A correlation in the Ising ferromagnet in a field on the edge-decorated honeycomb lattice

The infinite edge-decorated honeycomb lattice has sites A to E in each cell (x,y). The bonds are A–B, A–C, A–E(0,−1), B–D(−1,0), C–D, D–E and their translates, where a bare letter means cell 0. Each site has a spin + or −, and δᵢⱼ is 1 for equal spins and 0 otherwise, while uᵢ is 1 for + and 0 for −. The Boltzmann weight has a factor 3^δᵢⱼ for each bond and (5/3)^uᵢ for each site. Up to a shift of the energy's zero, that is H = −ΣJσᵢσⱼ − hΣσᵢ with βJ = 0.549 and βh = 0.255. Bound ⟨δᵢⱼ⟩ on sites B and E(0,−1), averaged over the lattice's symmetries, in any periodic Gibbs state.

Bounds are rounded outwards (lower ones down, upper ones up), and the gaps between them come from the printed numbers.

Averaging over lattice symmetries keeps a state Gibbs. In a Gibbs state any finite set of free sites has Boltzmann probabilities given its boundary (the Dobrushin–Lanford–Ruelle equations), but the boundary's distribution is unknown. So any quantity's average lies between its least and greatest conditional mean, and terms that average to zero by symmetry may be added to it first. The tables give these conditional means, with one boundary state for each distinct row of means, and in each ⟨X⟩ is the wanted average.

Let site 0 = A be free, with the boundary 1 = B, 2 = C, 3 = E(0,−1). Take X = (δ₁₂ + δ₁₃ + δ₂₃)/3.
boundary | odds +:− | X
+++ | 45:1 | 1
++− | 5:1 | 1/3
X is least at ++−, so ⟨X⟩ ≥ 1/3. X is greatest at +++, so ⟨X⟩ ≤ 1.

Let sites 0 = A and 1 = B be free, with the boundary 2 = C, 3 = E(0,−1), 4 = D(−1,0). Take X = (δ₁₂ + δ₁₃)/2, Y = u₁, V = (u₂ + u₃)/2 and W = δ₂₃. By symmetry ⟨Y⟩ = ⟨V⟩ and ⟨X⟩ = ⟨W⟩.
boundary | odds ++:+−:−+:−− | X | Y | V | W | X + (3/11)(Y − V) | X + (3/5)(Y − V) + (3/11)(X − W)
+++ | 225:15:5:3 | 115/124 | 115/124 | 1 | 1 | 0.908 | 5893/6820
++− | 225:135:5:27 | 115/196 | 115/196 | 1 | 1 | 73/154 | 0.226
+−+ | 75:5:15:9 | 1/2 | 45/52 | 1/2 | 0 | 0.600 | 0.856
+−− | 25:15:5:27 | 1/2 | 5/12 | 1/2 | 0 | 0.477 | 0.586
−−+ | 75:5:135:81 | 43/148 | 105/148 | 0 | 1 | 0.484 | 0.523
−−− | 25:15:45:243 | 129/164 | 35/164 | 0 | 1 | 0.845 | 0.856
X + (3/11)(Y − V) is least at ++−, so ⟨X⟩ ≥ 73/154. X + (3/5)(Y − V) + (3/11)(X − W) is greatest at +++, so ⟨X⟩ ≤ 5893/6820.

Let sites 0 = D(−1,0), 1 = A and 2 = B be free, with the boundary 3 = C(−1,0), 4 = E(−1,0), 5 = C, 6 = E(0,−1). Take X = (δ₂₃ + δ₂₄ + δ₂₅ + δ₂₆)/4, Y = u₂, V = (u₃ + u₄ + u₅ + u₆)/4 and W = (δ₃₄ + δ₅₆)/2. By symmetry ⟨Y⟩ = ⟨V⟩ and ⟨X⟩ = ⟨W⟩.
boundary | X | Y | V | W | X + (25/17)(Y − V) − (7/85)(X − W) | X + (28/39)(Y − V) + (9/28)(X − W)
++++ | 0.9159 | 0.9159 | 1 | 1 | 0.7991 | 0.828
+++− | 183/272 | 115/136 | 3/4 | 1/2 | 0.7991 | 0.797
++−− | 1/2 | 0.6753 | 1/2 | 1 | 0.7990 | 0.465
+−+− | 1/2 | 135/184 | 1/2 | 0 | 0.802 | 0.8285
+−−− | 87/176 | 45/88 | 1/4 | 1/2 | 0.879 | 0.680
−−−− | 0.7156 | 0.2844 | 0 | 1 | 1.157 | 0.828
X + (25/17)(Y − V) − (7/85)(X − W) is least at ++−−, so ⟨X⟩ ≥ 0.7990. X + (28/39)(Y − V) + (9/28)(X − W) is greatest at +−+−, so ⟨X⟩ ≤ 0.8285.

Using every such identity gives a linear program for the boundary states' probabilities. Each row below adds one set of free sites, which replaces any that it contains. Gaps are relative to |⟨δᵢⱼ⟩ − 1/2|, the distance from random states, which is 0.301 at the last row's midpoint.
region added | unknowns | ⟨δᵢⱼ⟩ ≥ | ⟨δᵢⱼ⟩ ≤ | gap | time
each single site | 7 | 0.770 | 0.907 | 46% | 0.01 s
A, B | 6 | 0.798 | 0.847 | 16% | <0.01 s
A, B, C | 6 | 0.799 | 0.829 | 10% | <0.01 s
D(−1,0), A, B | 13 | 0.799 | 0.829 | 10% | 0.01 s
E(0,−1), A, B, C | 11 | 0.799 | 0.829 | 10% | 0.01 s
C(−1,0), D(−1,0), E(−1,0), A, B | 10 | 0.8001 | 0.8091 | 3.0% | 0.01 s
C(−1,0), D(−1,0), E(−1,0), A, B, C | 16 | 0.8004 | 0.8038 | 1.1% | 0.03 s
E(0,−1), C(−1,0), D(−1,0), E(−1,0), A, B, C | 7 | 0.8004 | 0.8038 | 1.1% | <0.01 s
C(0,−1), D(0,−1), E(0,−1), A(1,−1), B(1,−1), A, B, C | 32 | 0.8006 | 0.8021 | 0.50% | 0.1 s
E(0,−1), E(1,−1), A, B, C, D, A(1,0), B(1,0), C(1,0) | 52 | 0.80076 | 0.80137 | 0.20% | 0.3 s

In row 9, the range is [0.6076, 0.8273] from one region and its own symmetries alone, [0.8006, 0.8023] with identities between single sites and [0.8006, 0.8022] with those between pairs. The largest shifts, in total variation, that each neighbour alone can cause in a site's distribution sum to as much as 3×10/21 ≈ 1.43, so Dobrushin's criterion does not apply. With the weight 3^(δᵢⱼ) changed to w^(δᵢⱼ), row 9 gives [0.5860, 0.5863] at w = 3/2, [0.6624, 0.6638] at w = 2, [0.9278, 0.9284] at w = 5 and [0.9747, 0.9751] at w = 8.